Moment hierarchy for the spin-1/2 Heisenberg model on the frustrated bilayer square lattice, J = (1, 0.2, 0.4)

Spins 1/2 sit on the infinite frustrated bilayer square lattice. Its 2D cell has two sites (A1, A2), and A1(1,0) is A1 shifted by (1,0) cells. Each cell's nine bonds form three symmetry classes:
class 1, J₁ = 1: A1–A1(1,0), A1–A1(0,1), A2–A2(1,0), A2–A2(0,1) (in a layer, making separate nets)
class 2, J₂ = 0.2: A1–A2 (rungs, making dimers)
class 3, J₃ = 0.4: A1–A2(1,0), A1–A2(−1,0), A1–A2(0,1), A1–A2(0,−1) (diagonals between the layers, making separate nets)
H = Σ J Sᵢ·Sⱼ counts each bond once, with ħ = 1. Bound the ground-state energy per site, e.

Bounds and proved ranges are rounded outwards (lower ends down, upper ends up), and a tiny safety margin can shift even round values. Gaps and percentages come from the printed numbers.

Let c₁, c₂, c₃ be the means of ⟨S·S⟩ over each class. Then e = 2c₁ + 0.1 c₂ + 0.8 c₃. Squares give a first bound. Their four-spin terms cancel by S×S = iS, and an unbonded pair is given its extreme S·S.
Let S be A1's spin, and L₁ the sum over A1(1,0), A1(−1,0), A1(0,1), A1(0,−1), L₂ the spin of A2 and L₃ the sum over A2(1,0), A2(−1,0), A2(0,1), A2(0,−1). For U = −3.58 S − 0.5 L₁ + 0.02 L₂ − 0.18 L₃ + iS×(L₁ − 0.03 L₂ + 0.37 L₃) and V = 1.79 + S·(L₁ − 0.03 L₂ + 0.37 L₃),
  0 ≤ U†·U + V² = 12.8164 + 12.32 S·L₁ − 0.4675 S·L₂ + 4.9925 S·L₃ + L₁² − 0.065 L₁·L₂ + 0.735 L₁·L₃ + 0.001075 L₂² − 0.02385 L₂·L₃ + 0.135075 L₃².
On average S·L₁ = 4c₁, S·L₂ = c₂, S·L₃ = 4c₃, L₁² ≤ 6, L₁·L₂ = 4c₃, L₁·L₃ ≤ 3 + 4c₂, L₂² = 0.75, L₂·L₃ = 4c₁ and L₃² ≤ 6, so 49.1846 c₁ + 2.4725 c₂ + 19.71 c₃ ≥ −139729/6400.
Multiplying by 0.04066 gives e ≥ −0.88772 + R, with the remainder R = 0.00016 c₁ − 0.00054 c₂ − 0.00141 c₃ (rounded away from zero). Since c₁ ≥ −3/4, c₂ ≤ 1/4 and c₃ ≤ 1/4, R ≥ −0.00061. So e ≥ −0.8884.

Any state bounds e from above. These repeat a unit along the given cell vectors, perhaps with commuting or disjoint gates on top, so that interval arithmetic can evaluate them on the infinite lattice.
optimized unit | repeated by | e ≤
four unentangled spins | (1,1) (1,−1) | −0.675 + 10⁻⁶
four spins with 18 commuting gates exp(−iθSᶻSᶻ), one a bond, in local axes | (1,1) (1,−1) | −0.7898
one 16-site cluster | (2,2) (2,−2) | −0.7558
one 16-site cluster joined by four 4-site gates | (2,2) (2,−2) | −0.7983

The matrix ⟨P†Q⟩ over any list of operators is positive semidefinite in every state. A ground state averaged over symmetries keeps its energy, so entries can be equated under translations and 16 point operations, and many vanish or coincide by spin symmetries and time reversal. Optimizing over the remaining entries, or moments, is a semidefinite program, whose dual certificate is verified in interval arithmetic. The list is centred on A1, with 1 included, and reach is the sum of an operator's sites' distances from the centre, in bonds. For example, with A1, A1(1,0), A2 as sites 0 to 2, the matrix's real part, summed over components, includes
P \ Q | S₀ | S₁ | S₂ | iS₀×S₁ | iS₀×S₂
S₀ | 3/4 | c₁ | c₂ | −c₁ | −c₂
S₁ | c₁ | 3/4 | c₃ | c₁ | 0
S₂ | c₂ | c₃ | 3/4 | 0 | c₂
iS₀×S₁ | −c₁ | c₁ | 0 | 3/8 − (1/2)c₁ | (1/2)c₃
iS₀×S₂ | −c₂ | 0 | c₂ | (1/2)c₃ | 3/8 − (1/2)c₂

rung | operators added (how many) | moments | e ≥ | relative gap to −0.7983 | uncertified c₁, c₂, c₃ | seconds
1 | Sᵢ to reach 1 (10) | 7 | −2.0251 | 154% | −0.75, 0.75, −0.75 | <0.1
2 | Sᵢ to reach 3 (50) | 31 | −2.0251 | 154% | −0.75, 0.75, −0.75 | <0.1
3 | Sᵢ·Sⱼ on bonds to reach 6 (169) | 258 | −1.1127 | 39% | −0.46, 0.21, −0.27 | 0.6
4 | Sᵢ×Sⱼ on bonds to reach 4 (77) | 430 | −0.8512 | 6.6% | −0.34, 0.23, −0.25 | 1
5 | rank-2 SᵢSⱼ on bonds to reach 4 (77) | 430 | −0.8512 | 6.6% | −0.34, 0.23, −0.25 | 1
6 | products of spins two steps apart to reach 2 (120) | 964 | −0.8372 | 4.9% | −0.33, 0.23, −0.25 | 4
7 | three-spin products to reach 2 (144) | 1074 | −0.8356 | 4.7% | −0.33, 0.23, −0.25 | 5
8 | Sᵢ to reach 6 (170); Sᵢ·Sⱼ on bonds to reach 8 (297); Sᵢ×Sⱼ on bonds to reach 6 (169); rank-2 SᵢSⱼ on bonds to reach 10 (461); products of spins two steps apart to reach 3 (168) | 5407 | −0.8273 | 3.6% | −0.33, 0.23, −0.24 | 130
Rank 2 is the symmetric traceless part of the tensor product, and pairs two steps apart get all three products. Three-spin products live on connected triples, as Sᵢ(Sⱼ·Sₖ) and Sᵢ·(Sⱼ×Sₖ). The levels of a four-arm star require 4c₁ ≥ −1.5, but rungs 1, 2 and 3 have −3.00, −3.00 and −1.84. Rung 4 has −1.36.

Starting from rung 7's −0.8356, each group of operators is either dropped or extended by one shell, and the extensions' gains were used to choose rung 8:
operators | e ≥ if dropped | next reach (how many) | moments | e ≥ if extended
Sᵢ | −0.8501 | 4 (82) | 1458 | −0.8322
Sᵢ·Sⱼ on bonds | −0.8365 | 7 (281) | 1380 | −0.8355
Sᵢ×Sⱼ on bonds | −0.8426 | 5 (157) | 1530 | −0.8318
rank-2 SᵢSⱼ on bonds | −0.8356 | 5 (157) | 1530 | −0.8356
products of spins two steps apart | −0.8432 | 3 (168) | 1095 | −0.8355
three-spin products | −0.8372 | not run | – | –
Dropping Sᵢ costs most, 0.0145 or 39% of that rung's gap. Of the extensions that were run, that of Sᵢ×Sⱼ on bonds gains most, 0.0038 or 10% of that rung's gap. Adding Sᵢ·Sⱼ on bonds gained 0.9124 at first, but only 0.0009 of that is lost by dropping them now.

Rung 8 raises the −0.8884 worked out above to −0.8273, with a separate certificate that isn't printed. So −0.8273 ≤ e ≤ −0.7983, which is 0.1233 to 0.1523 below the unentangled state's −0.675. Diagonalizing 20 sites with periods (3,−1) (1,3) gives an uncertified −0.8576, which the lower bound rules out for the infinite lattice. Minimizing and maximizing a mean under rung 7 and e ≤ −0.7983 bounds it too.
symmetry-averaged mean | rung 8, uncertified | best trial state | proved range
c₁ | −0.327 | −0.319 | −0.349 to −0.288
c₂ | 0.229 | 0.220 | ≥ 0.131
c₃ | −0.245 | −0.228 | −0.309 to −0.144
S·S on A1–A1(1,1) (2 steps) | 0.223 | not run | ≥ 0.169
S·S on A1–A2(1,1) (2 steps) | 0.211 | not run | 0.127 to 0.248
S·S on A1–A1(2,1) (3 steps) | −0.207 | not run | −0.290 to −0.102
S·S on A1–A2(2,1) (3 steps) | −0.199 | not run | not run
S·S on A1–A1(2,2) (4 steps) | 0.201 | not run | not run

At other values of J₂, rung 7 and a state with commuting gates, its repeating unit and angles chosen afresh for each row, give these bounds, beside the rung's uncertified means:
J₂ | e ≥ | e ≤ | relative gap | c₁ | c₂ | c₃ | S·S on A1–A1(1,1)
−0.4 | −0.9057 | −0.8603 | 5.3% | −0.33 | 0.24 | −0.26 | 0.23
−0.2 | −0.8821 | −0.8366 | 5.4% | −0.33 | 0.24 | −0.26 | 0.23
0 | −0.8587 | −0.8131 | 5.6% | −0.33 | 0.23 | −0.25 | 0.23
0.4 | −0.8129 | −0.7667 | 6.0% | −0.33 | 0.22 | −0.24 | 0.23
0.6 | −0.7907 | −0.7440 | 6.3% | −0.33 | 0.22 | −0.23 | 0.23
1 | −0.7495 | −0.7001 | 7.1% | −0.34 | 0.19 | −0.20 | 0.22